Ground-state bootstrap of a loop of three Josephson junctions

Superconducting islands 1 and 2 and the ground, 0, are joined by the junctions 1–0, 1–2 (flux phase π/2) and 2–0. A junction of the default area, 1, has capacitance C and Josephson energy 15, in units of e²/2C. A further capacitance C joins 1–2. H = 4nᵀc⁻¹n + V, where c is the capacitance matrix in units of C, nⱼ = −i ∂/∂φⱼ counts Cooper pairs, with no cut-off, and
  V = −15 cos φ₁ − 15 cos φ₂ + 15 sin(φ₁ − φ₂).
Bound the ground energy E₀ on both sides.

Bounds, including derived ones, are rounded outwards (lower ones down, upper ones up). Gaps and growth factors come from the printed numbers.

Here c = [3, −2; −2, 3], so the charging energy is 2.4n₁² + 3.2n₁n₂ + 2.4n₂². The ground state is invariant under (φ₁, φ₂) → (−φ₂, −φ₁). For an angle θ, write i[H, θ] = 2κm with [θ, m] = i, and V′ = i[m, V]. The stationarity of m sin tθ is the recursion 2κt⟨m cos tθ m⟩ = ⟨V′ sin tθ⟩ − ½κt³⟨cos tθ⟩. For instance, at t = 1:
  θ = φ₁: κ = 2.4, m = (3n₁ + 2n₂)/3, V′ = 15 sin φ₁ + 10 sin φ₂ + 5 cos(φ₁ − φ₂)
    ⟨m cos θ m⟩ = (75 − 12⟨cos φ₁⟩ + 25⟨sin φ₂⟩ − 75⟨cos 2φ₁⟩ − 50⟨cos(φ₁ + φ₂)⟩ + 50⟨cos(φ₁ − φ₂)⟩ + 25⟨sin(2φ₁ − φ₂)⟩)/48
  θ = φ₁ − φ₂: κ = 1.6, m = 0.5n₁ − 0.5n₂, V′ = 7.5 sin φ₁ − 7.5 sin φ₂ + 15 cos(φ₁ − φ₂)
    ⟨m cos θ m⟩ = (75⟨cos φ₁⟩ + 75⟨cos φ₂⟩ − 16⟨cos(φ₁ − φ₂)⟩ − 75⟨cos(2φ₁ − φ₂)⟩ − 75⟨cos(φ₁ − 2φ₂)⟩ + 150⟨sin(2φ₁ − 2φ₂)⟩)/64

For a real periodic F, H is the local energy ε = (H exp F)/exp F plus a positive form in the operators ∂ⱼ − ∂ⱼF. Take
  F = 1.3 cos φ₁ + 1.3 cos φ₂ − 1.5 sin(φ₁ − φ₂)
  ∂₁F = −1.3 sin φ₁ − 1.5 cos(φ₁ − φ₂)
  ∂₂F = −1.3 sin φ₂ + 1.5 cos(φ₁ − φ₂)
  ε = −5.856 − 11.88 cos φ₁ + 1.56 sin φ₁ − 11.88 cos φ₂ − 1.56 sin φ₂ + 2.028 cos 2φ₁ + 2.704 cos(φ₁ + φ₂) − 2.704 cos(φ₁ − φ₂) + 12.6 sin(φ₁ − φ₂) + 2.028 cos 2φ₂ − 1.56 sin(2φ₁ − φ₂) − 1.56 sin(φ₁ − 2φ₂) − 1.8 cos(2φ₁ − 2φ₂)
A sum of squares proves ε ≥ −31.6, so E₀ ≥ −31.6. With more harmonics,
  F = 1.7 cos φ₁ + 1.7 cos φ₂ − 0.09 cos 2φ₁ − 0.03 cos(φ₁ + φ₂) + 0.22 cos(φ₁ − φ₂) − 1.78 sin(φ₁ − φ₂) − 0.09 cos 2φ₂
  ε = −9.5908 − 10.2808 cos φ₁ + 2.4208 sin φ₁ − 10.2808 cos φ₂ − 2.4208 sin φ₂ + 2.604 cos 2φ₁ + 4.44736 cos(φ₁ + φ₂) − 4.3152 cos(φ₁ − φ₂) + 12.152 sin(φ₁ − φ₂) + 2.604 cos 2φ₂ − 0.7344 cos 3φ₁ − 0.6936 cos(2φ₁ + φ₂) + 0.7888 cos(2φ₁ − φ₂) − 2.4208 sin(2φ₁ − φ₂) − 0.6936 cos(φ₁ + 2φ₂) + 0.7888 cos(φ₁ − 2φ₂) − 2.4208 sin(φ₁ − 2φ₂) − 0.7344 cos 3φ₂ + 0.03888 cos 4φ₁ + 0.0216 cos(3φ₁ + φ₂) − 0.03168 cos(3φ₁ − φ₂) + 0.25632 sin(3φ₁ − φ₂) + 0.05544 cos(2φ₁ + 2φ₂) − 2.54784 cos(2φ₁ − 2φ₂) − 0.62656 sin(2φ₁ − 2φ₂) + 0.0216 cos(φ₁ + 3φ₂) − 0.03168 cos(φ₁ − 3φ₂) + 0.25632 sin(φ₁ − 3φ₂) + 0.03888 cos 4φ₂
Now ε ≥ −30.56, so E₀ ≥ −30.56.

At level L, an operator O combines products of up to L of V's exponentials, and of up to L − 1 with one nⱼ. Every state has ⟨O†O⟩ ≥ 0, and the ground state is stationary and has ⟨O†[H, O]⟩ ≥ 0 too. The least and greatest ⟨H⟩ that they allow bound E₀, by exactly checked semidefinite duals. The gap is from the lower bound to the best trial energy, relative to the zero-point energy, E₀ − min V ≈ 8.76.

L | operators | lower, from ⟨O†O⟩ alone | lower | upper | gap | seconds
1 | 9 | −30.64 | −30.59 | none | 0.043 | 0.07
2 | 33 | −30.2153 | −30.21007 | −29.74 | 7.9×10⁻⁵ | 0.4
3 | 75 | −30.20962 | −30.2093858 | −30.2075 | 4.8×10⁻⁷ | 4

Trial states give E₀ ≤ −28.28 (a product state) and E₀ ≤ −30.2093816 (all |nⱼ| ≤ 15). With constraints left out at level 2:

restriction | lower | distance from the best trial energy grows by
no exponential multiplies an nⱼ | −30.250 | ×59
only multiples of one term's angle | −30.2110 | ×2.4
⟨O†[H, O]⟩ ≥ 0 only at level 1, stationarity kept | −30.2147 | ×7.7
no product of two exponentials | −30.222 | ×18
no new operator uses φ₁ − φ₂ | −30.2133 | ×5.7

The constraints bound other means too. The last two columns are uncertified.

mean of | certified at level 2, with ⟨H⟩ ≤ the trial energy | an optimum of ⟨O†O⟩ ≥ 0 at level 1 | product state
cos φ₁ | [0.75697, 0.75706] | 0.76 | 0.78
sin(φ₁ − φ₂) | [−0.78225, −0.78216] | −0.78 | −0.67
n₁² | [1.45876, 1.45951] | 1.32 | 1.06
n₁n₂ | [−0.86579, −0.86513] | −0.79 | 0 within 10⁻⁴
cos(φ₁ − φ₂) | [0.44070, 0.44078] | 0.44 | 0.43

O = cos φ₁ + sin φ₁ − cos φ₂ + sin φ₂ has zero mean, ⟨O[H, O]⟩ ≤ 11.859 and ⟨O²⟩ ≥ 1.228, so E₁ − E₀ ≤ 9.658 (diagonalization gives 7.398). With a flux phase of 0 on junction 1–2 instead, level 2 and a trial state put E₀ in [−35.5529, −35.5518], lower by at least 5.34. With a flux phase of π on junction 1–2 instead, level 2 and a trial state put E₀ in [−16.189, −16.140], higher by at least 14.0. The harmonic approximation min V + ½Σω, with min V ≈ −38.971 and ω ≈ 7.90, 10.19, gives −29.926, which is provably too high.